Rotational levels of ⁹Be²⁰⁸Pb up to J = 60

For the ³Σ⁻ state of ⁹Be²⁰⁸Pb, with electron spin ignored, let ρ = r/(2.449 Å) > 0 be the scaled bond length and z = 1 − 1/ρ. At rotational quantum number J, in cm⁻¹,

H_J = 0.3254(−d²/dρ² + J(J + 1)/ρ²) + V, V = 114700z² − 180000z³ − 271000z⁴ − 33000z⁵ + 2900000z⁶.

The constant B = 0.3254 belongs to the reduced mass 8.6379 u. V was fitted to CCSD(T)/def2-TZVPP energies from 2.09 to 3.06 Å (rms error 2 cm⁻¹ about its unrounded minimum) and made to keep a single well outside that range; the rounded numbers define H_J.

Bound the lowest eigenvalue E(J) for J ≤ 60, and the rotational constant B₀ = 0.3254⟨1/ρ²⟩ of the J = 0 state. All claims are about this model, not about experiment.

Bounds, including the coefficients of linear ones, the range of B₀'s percentage change and any figure marked "at least", are rounded outwards (lower ones down, upper ones up). Gaps and percentages come from the printed numbers.

By Sturm's theorem V ≥ 58630z² for all z < 1. The right side is Kratzer's potential, 58630/ρ² − 117260/ρ + 58630. Its 1/ρ² term joins the centrifugal one, leaving a Coulomb problem at any J. With g = 58630/0.3254 = 180178.242 and n = ½ + √(g + (J + ½)²),

E(J) ≥ 58630·(1 − g/n²).

At J = 0, n = 424.974372 and E ≥ 137.9; at J = 60, n = 429.263912 and E ≥ 1301.1. The curve 58000z², also under V and with its own g = 178242.163, gives a lower bound β on the next level when n is raised by 1.

Trial functions ρ^p exp(−bρ) have rational moments. For J = 0 take p = 589.2 and b = 587, so that (1178.4 − k)⟨zᵏ⁺¹⟩ = (4.4 − 2k)⟨zᵏ⟩ + k⟨zᵏ⁻¹⟩ and ⟨z⟩ = 0.00373, ⟨z²⟩ = 0.00085694, ⟨z³⟩ = 6.639×10⁻⁶, ⟨z⁴⟩ = 2.18×10⁻⁶, ⟨z⁵⟩ = 1.59×10⁻⁸ and ⟨z⁶⟩ = 9.21×10⁻⁹. The kinetic energy is 0.3254·587²/1177.4 = 95.229 and ⟨V⟩ = 98.291 − 1.195 − 0.590 − 0.001 + 0.027. The sum ε, rounded up below, is an upper bound, and with the variance σ² Temple's lower bound is ε − σ²/(β − ε).

J | Kratzer's bound | p | b | ε | σ² | β | Temple's bound
0 | 137.9 | 589.2 | 587 | 191.77 | 118 | 410 | 191.21
15 | 215.6 | 587.6 | 585 | 269.30 | 120 | 487.1 | 268.73
30 | 437.9 | 585.76 | 582 | 491.59 | 122 | 707.9 | 491.01
45 | 801.5 | 581.7 | 576 | 856.88 | 127 | 1068.8 | 856.28
60 | 1301.1 | 576.35 | 568 | 1362.24 | 132 | 1564.7 | 1361.58

At J = 60 the gap between the bounds, relative to the rotational energy 1170, is 5.2% with Kratzer's curve (200 ms) and 0.056% with Temple's (60 ms, given β). Mixing in the powers ρ^(p−2) to ρ^(p+2) gives [1362.1156, 1362.1169], or 0.00011% (4 ms, given β, p and b), and with ρ^(p−4) to ρ^(p+4) the gap is 3.4×10⁻⁷% (6 ms). Those nine functions give 191.655474 ≤ E(0) ≤ 191.655477, 269.183568 ≤ E(15) ≤ 269.183571, 491.473102 ≤ E(30) ≤ 491.473105, 856.763275 ≤ E(45) ≤ 856.763279 and 1362.116743 ≤ E(60) ≤ 1362.116747.

H_J is linear in λ = J(J + 1), so E is a minimum of linear functions and concave in λ. It lies above the chord from λ = 0 to 3660, and below the line given by the J = 0 trial function, whose ⟨1/ρ²⟩ is 1174²/(1178.4·1177.4). For all 61 values of J at once,

191.655 + 0.319798λ ≤ E(J) ≤ 191.77 + 0.323249λ.

At J = 30 (λ = 930) this reads 489.06714 ≤ E ≤ 492.39157. The chord loses 2.4 there, against 54 for Kratzer's curve.

B₀ is the slope at λ = 0, so it lies between the slopes of the chords on either side. The operator is just as well defined for the unphysical λ = ±¼. Thirteen functions give E ≥ 191.574661251 at λ = −¼, E ≤ 191.655476095 at 0 and E ≥ 191.736290814 at ¼, so 0.32325887 ≤ B₀ ≤ 0.32325938. Zero-point motion thus changes the rotational constant of ⁹Be²⁰⁸Pb by −0.6580% to −0.6578%. Dunham's first-order estimate, with ω = 2√(0.3254·114700) and a₁ = −180000/114700 − 2, is B + 3B²(1 + a₁)/ω = 0.3232877, too high by at least 2.8×10⁻⁵.

Concavity also makes the rigid rotor E(0) + B₀λ an upper bound. Its certified excess, beside the usual centrifugal estimate (0.3254²/114700)λ², is:

J | excess | estimate
15 | [0.05403, 0.05417] | 0.053173
30 | [0.81311, 0.81360] | 0.7984
45 | [4.0380, 4.0392] | 3.9556
60 | [12.6661, 12.6681] | 12.366

At J = 60 the estimate is too low by at least 0.29.

Gaps and ratios use the printed bounds unless stated. Intermediate decimals and uncertified values are each rounded from full precision.